Onsager's bound for 100 ions in a round harmonic trap

100 classical point ions move in three dimensions, each of charge q = 1. A pair at distance r has the energy qq′/r, and the trap gives each particle ρ²/2, where ρ is its distance from the centre. Enclose the lowest energy E₀.

Bounds are rounded outwards (lower ones down, upper ones up). Gaps come from the printed bounds.

Onsager's idea is to smear each charge over a ball of radius a. By Newton's theorem that can only lower the repulsions, and it adds the self-energy 3q²/(5a). The result is a charged fluid, whose energy is convex in its density, so it can't lie below the fluid's equilibrium.

The fluid. A layer that encloses the charge y balances at ρ³ = y, and adds (3/2)(y²)^(1/3) per unit charge, whose integral is 0.9(y⁵)^(1/3). Here y runs from 0 to 100, so ρ runs from 0 to 4.6416 and the energy is 1938.99.

Smearing also raises a particle's trap energy by (3/10)qa². The two costs are least at a³ = q, when the ball has the fluid's density, and then total 0.9q²/a. So a = 1, and with the unrounded a each particle costs 0.9. Subtracting 90.00 gives E₀ ≥ 1848.99.

The best of 300 numerical descents gives 1848.99 ≤ E₀ ≤ 1850.34. Its particles lie at these ρ:
fluid | crystal | 2a | median distance to the nearest particle
0.00–4.64 | 4 at 0.99–1.06, 26 at 2.25–2.65, 70 at 3.77–4.03 | 2.00 | 1.64

Overlapping balls account for 17.9% of the gap (uncertified, from unrounded values): 375 pairs within 2.00, the closest at 1.53. The rest is the smeared crystal's energy above the fluid's. Relative to the correlation energy, 88.65, by which the crystal undercuts the 1938.99 of the fluid, the gap is 1.5%. Other shapes, each at its best size, do no better:
smearing | lower bound | gap
hollow spheres | 1844.49 | 6.6%
Gaussian clouds | 1845.93 | 5.0%

By the virial theorem the trap holds a third of E₀, so in any ground state its energy is between 616.33 and 616.78, and the root-mean-square ρ between 3.5109 and 3.5123.